Pairing of 20 active neutrons in the orbits above ⁹⁰Zr: quasi-spin bounds

Above a frozen core, the model keeps five levels (d5/2, s1/2, d3/2, g7/2, h11/2) at ε = 0, 1.2, 2, 2.2, 2.9 MeV, with room for Ω = 3, 1, 2, 4, 6 time-reversed pairs. All 20 neutrons are paired (seniority 0). With p_j pairs in level j, and S₊ = Σ S_j₊ creating a pair in any state,
H = 2.4 p₂ + 4 p₃ + 4.4 p₄ + 5.8 p₅ − G S₊S₋, G = 0.5 MeV.
Bound the lowest energy E in this sector.

Bounds are rounded outwards (lower ones down, upper ones up), and the terms that go into them to the safe side. Gaps come from the printed numbers, unless stated otherwise.

The levels are quasi-spins 3/2, 1/2, 1, 2, 3, with S_j₊S_j₋ = p_j(Ω_j − p_j + 1). The Fermi sea p = (3, 1, 2, 4, 0) gives E ≤ 28 − 0.5·(3·1 + 1·1 + 2·1 + 4·1) = 23. The total quasi-spin is ≤ 8, so its Casimir gives S₊S₋ ≤ 10·7 = 70 and E ≥ 28 − 0.5·70 = −7. The state φ that attains 70 fills each level to 5/8, and has energy (5/8)·62.8 − 35 ≤ 4.25.

Cauchy–Schwarz. Here the hole ordering S₊S₋ = S₋S₊ + 4 does better. With weights w = 0.17, 0.08, 0.15, 0.24, 0.36 of sum 1, S₋S₊ ≤ Σ S_j₋S_j₊/w_j, so H ≥ Σ f_j(p_j) − 2 with convex f_j:
f₁ = −(0.5/0.17)(p + 1)(3 − p), increments −2.94, 2.94, 8.82
f₂ = 2.4 p − (0.5/0.08)(p + 1)(1 − p), increments 8.65
f₃ = 4 p − (0.5/0.15)(p + 1)(2 − p), increments 4.00, 10.67
f₄ = 4.4 p − (0.5/0.24)(p + 1)(4 − p), increments 0.23, 4.40, 8.57, 12.73
f₅ = 5.8 p − (0.5/0.36)(p + 1)(6 − p), increments 0.24, 3.02, 5.80, 8.58, 11.36, 14.13
The 10 smallest increments end at 8.58 (next: 8.65) and give p = (2, 0, 1, 3, 4), so E ≥ −8.824 − 6.25 − 2.667 + 4.866 + 9.311 − 2 ≥ −5.57.

Pair vibrations (RPA). Close the lowest four levels, with ten pairs and energy 28. Let b = S_j₋/√Ω_j above and S_j₊/√Ω_j below. Then b†b is at most the number of excitations and [b, b†] ≤ 1, so Bogoliubov's sum of squares for true bosons, if stable, still bounds H from below. Give the bosons the coupling 0.058, and bound the other 0.442 of G by the Casimir. The modes solve
3/z + 1/(z − 2.4) + 2/(z − 4) + 4/(z − 4.4) + 6/(5.8 − z) = 1/0.058.
At z = 4.981 the left side is at most 0.6023 + 0.3875 + 2.0388 + 6.8847 + 7.3261 < 1/0.058, so this chemical potential is stable, and the roots below that are ≤ 0.166, 2.457, 4.081 and 4.981. Their shifts from the closed levels give the zero-point energy, so E ≥ 28 − (0.166 − 0) − (2.457 − 2.4) − (4.081 − 4) − (4.981 − 4.4) − 0.442·70 ≥ −3.83.

Two-level pieces. Write H as a sum of four pieces, each with one step of the spectrum and a share of G, so that E is at least the sum of their minima. With q pairs above level k, a piece is tridiagonal in q, for two quasi-spins that Perron–Frobenius makes maximal.
k | piece | quasi-spins | q | lowest ≥
1 | 2.4 q − 0.165 S₊S₋ | 3/2, 13/2 | 7 to 10 | 6.897
2 | 1.6 q − 0.135 S₊S₋ | 2, 6 | 6 to 10 | 1.783
3 | 0.4 q − 0.04 S₊S₋ | 3, 5 | 4 to 10 | −0.521
4 | 1.4 q − 0.16 S₊S₋ | 5, 3 | 0 to 6 | −6.692
Piece 1 has diagonal (8.22, 10.62, 13.68, 17.4) and off-diagonal −0.165·(12, √180, √120). Shifted by −6.897, its pivots are 1.32, 0.760, 0.333, 0.68 > 0.
Piece 2 has diagonal (3.39, 4.72, 6.59, 9, 11.95) and off-diagonal −0.135·(√168, √240, √216, √120). Shifted by −1.783, its pivots are 1.61, 1.03, 0.567, 0.280, 2.3 > 0.
Piece 3 has diagonal (0.24, 0.4, 0.72, 1.2, 1.84, 2.64, 3.6) and off-diagonal −0.04·(√180, √300, √336, √288, √180, √60). Shifted by 0.521, its pivots are 0.761, 0.543, 0.356, 0.212, 0.189, 1.63, 4.1 > 0.
Summing all four, E ≥ 1.46.

Barta. No off-diagonal element of H is positive, so E is at least the least local energy Hψ/ψ of any ψ > 0. With the amplitude Π x_j^p_j on each placement of the 10 pairs, Hψ/ψ = Σ 2ε_j p_j − G[10 + (Σ p_j/x_j)(Σ (Ω_j − p_j) x_j)]. For x = 1, 0.798, 0.661, 0.634, 0.521, the five lowest of the 91 fillings p and the highest are
(3, 1, 2, 4, 0): 28 − 0.5·(10 + 13.588·3.126) ≥ 1.761
(0, 0, 0, 4, 6): 52.4 − 0.5·(10 + 17.8255·5.12) ≥ 1.766
(0, 0, 1, 3, 6): 52 − 0.5·(10 + 17.7611·5.093) ≥ 1.771
(0, 0, 2, 2, 6): 51.6 − 0.5·(10 + 17.6967·5.066) ≥ 1.774
(3, 1, 0, 0, 6): 37.2 − 0.5·(10 + 15.7695·3.858) ≥ 1.780
(0, 1, 2, 4, 3): 45.4 − 0.5·(10 + 16.3462·4.563) ≥ 3.106
So E ≥ 1.761.

The projected BCS state (S₁₊ + 0.77 S₂₊ + 0.63 S₃₊ + 0.6 S₄₊ + 0.5 S₅₊)¹⁰|0⟩/10! has a squared norm of about 1.25, the t¹⁰ coefficient of (1 + t)³ (1 + 0.5929 t) (1 + 0.3969 t)² (1 + 0.36 t)⁴ (1 + 0.25 t)⁶. It has ⟨p⟩ ≈ 2.47, 0.728, 1.27, 2.44, 3.09 and, from unrounded values, Σ 2ε_j⟨p_j⟩ ≤ 35.50786 and ⟨S₊S₋⟩ ≥ 66.50287, so E ≤ 35.50786 − 0.5·66.50287 ≤ 2.2565. Barta's least and greatest local energies Hψ/ψ for a converged ψ > 0 (91 components, 20 ms) give 2.2554 ≤ E ≤ 2.2555, with ⟨p⟩ ≈ 2.47, 0.728, 1.28, 2.45, 3.08. That upper bound is a gain of 20.7445 MeV on the sea, of which this projected state misses 0.0048%.

The column G = 0.5 gives the gap from each lower bound above to 2.2555, as a share of that gain. The other two use their own gains, and retuned, unrounded bounds.
method | G = 0.125 | G = 0.5 | G = 2 | time
Casimir | 339% | 45% | 9.8% | <1 ms
Cauchy–Schwarz | 58% | 38% | 36% | 70 ms
bosons | 153% | 29% | 6.9% | 0.1 s
two-level pieces | 59% | 3.8% | 0.21% | 60 ms
Barta | 46% | 2.4% | 0.15% | 30 ms